Entropy of the hard-core lattice gas on the cubic net of linked octahedra

The infinite cubic net of linked octahedra has sites A to F in each cell (x,y,z). The bonds are A–B, A–C, A–D, A–E, A–F(0,0,−1), B–C, B–D, B–E(0,−1,0), B–F, C–D(−1,0,0), C–E, C–F, D–E, D–F, E–F and their translates, where a bare letter means cell 0. Each site holds n = 0 or 1 particles. The Boltzmann weight has a factor (1 − nᵢnⱼ) for each bond. Z sums these weights on a box of N sites with free boundaries. Bound p = lim (ln Z)/N, the entropy per site.

Bounds are rounded outwards (lower ones down, upper ones up). Gaps and percentages come from the printed numbers.

Label sublattices by y + z mod 2, and give the states 0, 1 independent probabilities (1, 0) on A₀, B₁, C, D, E₁ and F₀; (1/2, 1/2) on A₁, B₀, E₀ and F₁, which breaks no exclusion. No state has an entropy above p, so p ≥ 0.2310.

Order the sites by z, then y, then x, then letter, and write the weight as a product of one factor W per site, which depends on that site and on a few earlier ones, its shield. Summing over the last site turns its W into a number R(shield), and so on backwards, so each site multiplies Z by between min R and max R. Moving a positive factor from some sites in one W to their translates in another leaves p unchanged, and can make R more even. Each site is numbered 0, and its shield 1, 2, … is the first k of its list, but always includes those before the semicolon, with which it interacts.
A: F(0,0,−1); D(−1,0,0), E(0,−1,0), F(0,1,−1), F(1,0,−1), E(1,−1,0), F(1,1,−1), E(−1,0,0), F(−1,1,−1), F(0,2,−1)
B: A, E(0,−1,0); D(−1,0,0), E(1,−1,0), F(1,0,−1), F(0,1,−1), F(1,1,−1), F(0,−1,0), F(−1,0,0), E(2,−1,0)
C: B, A, D(−1,0,0); F(0,1,−1), E(1,−1,0), F(1,0,−1), F(1,1,−1), F(−1,0,0), F(0,−1,0), E(−1,0,0)
D: B, A; C, E(1,−1,0), F(1,0,−1), F(0,1,−1), F(1,1,−1), E(2,−1,0), F(2,0,−1), F(0,−1,0)
E: D, C, A; B, F(0,1,−1), F(1,1,−1), E(−1,0,0), F(−1,1,−1), F(0,2,−1), F(−1,0,0)
F: E, D, C, B; F(−1,0,0), F(0,−1,0), F(1,−1,0), F(−1,−1,0), E(1,−1,0), F(0,1,−1)
States that break an exclusion within the shield cannot occur, and are left out.

With nothing moved, only the sites that interact with site 0 matter.
A: W = (1 − n₀n₁), so R(0) = 2, R(1) = 1.
B: W = (1 − n₀n₁)(1 − n₀n₂), so R(00) = 2, R(01) = R(10) = R(11) = 1.
C: With the exclusion already obeyed on 1–2, W = (1 − n₀n₁)(1 − n₀n₂)(1 − n₀n₃), so R(000) = 2, and otherwise R = 1.
D: With the exclusion already obeyed on 1–2, W = (1 − n₀n₁)(1 − n₀n₂), so R(00) = 2, R(01) = R(10) = 1.
E: With the exclusion already obeyed on 1–3 and 2–3, W = (1 − n₀n₁)(1 − n₀n₂)(1 − n₀n₃), so R(000) = 2, and otherwise R = 1.
F: With the exclusion already obeyed on 1–2, 1–3, 2–4 and 3–4, W = (1 − n₀n₁)(1 − n₀n₂)(1 − n₀n₃)(1 − n₀n₄), so R(0000) = 2, and otherwise R = 1.
Hence 1 × 1 × 1 × 1 × 1 × 1 ≤ e^(6p) ≤ 2 × 2 × 2 × 2 × 2 × 2, and 0.000 ≤ p ≤ 0.694.

At k = 1, move factors from 1 of A to 0 of F; 2 of B to 0 of E; 2 of D to 0 of A; 1 of D to 0 of B; 2 of E to 0 of C; 4 of F to 0 of B; 3 of F to 0 of C; 2 of F to 0 of D and 1 of F to 0 of E.
A: W = (1 − n₀n₁) · (8/5)^n₁ · (4/7)^n₀, so R(0) = 1 + 4/7 = 11/7, R(1) = 8/5.
B: W = (1 − n₀n₁)(1 − n₀n₂) · (10/7)^n₂ · (4/7)^n₀ · (7/9)^n₀, so R(00) = 1 + 4/9 = 13/9, R(01) = R(11) = 10/7, R(10) = 1.
C: With the exclusion already obeyed on 1–2, W = (1 − n₀n₁)(1 − n₀n₂)(1 − n₀n₃) · (2/3)^n₀ · (7/9)^n₀, so R(000) = 1 + 14/27 = 41/27, and otherwise R = 1.
D: With the exclusion already obeyed on 1–2, W = (1 − n₀n₁)(1 − n₀n₂) · (7/4)^(n₁ + n₂) · (7/9)^n₀, so R(00) = 1 + 7/9 = 16/9, R(01) = R(10) = 7/4.
E: With the exclusion already obeyed on 1–3 and 2–3, W = (1 − n₀n₁)(1 − n₀n₂)(1 − n₀n₃) · (7/10)^n₀ · (3/2)^n₂ · (7/9)^n₀, so R(000) = 1 + 49/90 = 139/90, R(001) = R(100) = 1, R(010) = R(110) = 3/2.
F: With the exclusion already obeyed on 1–2, 1–3, 2–4 and 3–4, W = (1 − n₀n₁)(1 − n₀n₂)(1 − n₀n₃)(1 − n₀n₄) · (5/8)^n₀ · (9/7)^(n₁ + n₂ + n₃ + n₄), so R(0000) = 1 + 5/8 = 13/8, R(0110) = R(1001) = 81/49, and otherwise R = 9/7.
Hence 11/7 × 1 × 1 × 7/4 × 1 × 9/7 ≤ e^(6p) ≤ 8/5 × 13/9 × 41/27 × 16/9 × 139/90 × 81/49, and 0.210 ≤ p ≤ 0.462.

Next, arbitrary moved factors are optimized for each side separately, the lower one by a local search. The upper bound is then the Markov entropy decomposition, which replaces the entropy per site by that of a site given its shield. Gaps are relative to Δ ≈ 0.361, the midpoint of the best bounds.
k | shield states | p ≥ | p ≤ | gap/Δ | time
1 | 27 | 0.340 | 0.409 | 19% | 0.1 s
2 | 29 | 0.340 | 0.409 | 19% | 0.1 s
3 | 38 | 0.348 | 0.374 | 7.2% | 0.1 s
4 | 65 | 0.3573 | 0.3620 | 1.3% | 0.1 s
6 | 260 | 0.36039 | 0.36104 | 0.18% | 0.2 s
8 | 864 | 0.36052 | 0.36103 | 0.14% | 0.8 s
10 | 2,864 | 0.36056 | 0.36088 | 0.089% | 9 s

The Bethe approximation, 0.3741, lies 3.7% of Δ above the best upper bound. At k = 6, the upper bound is 0.694 with nothing moved, 0.4088 with one-site factors, 0.36167 with pairs and 0.36104 with triples, as with all factors.

The local distribution that attains the k = 10 upper bound has, uncertified, ⟨nᵢ⟩ = 0.185, against 0.167 in the product state. With an added weight w^(nᵢ) for each site, the bounds on p are these.
w | product state ≥ | k = 6 ≥ | k = 6 ≤
4/5 | 0.195 | 0.32071 | 0.32111
7/8 | 0.209 | 0.33632 | 0.33681
10/11 | 0.215 | 0.34312 | 0.34365
1 | 0.231 | 0.36039 | 0.36104
11/10 | 0.247 | 0.37815 | 0.37894
8/7 | 0.253 | 0.38541 | 0.38626
5/4 | 0.270 | 0.4027 | 0.4038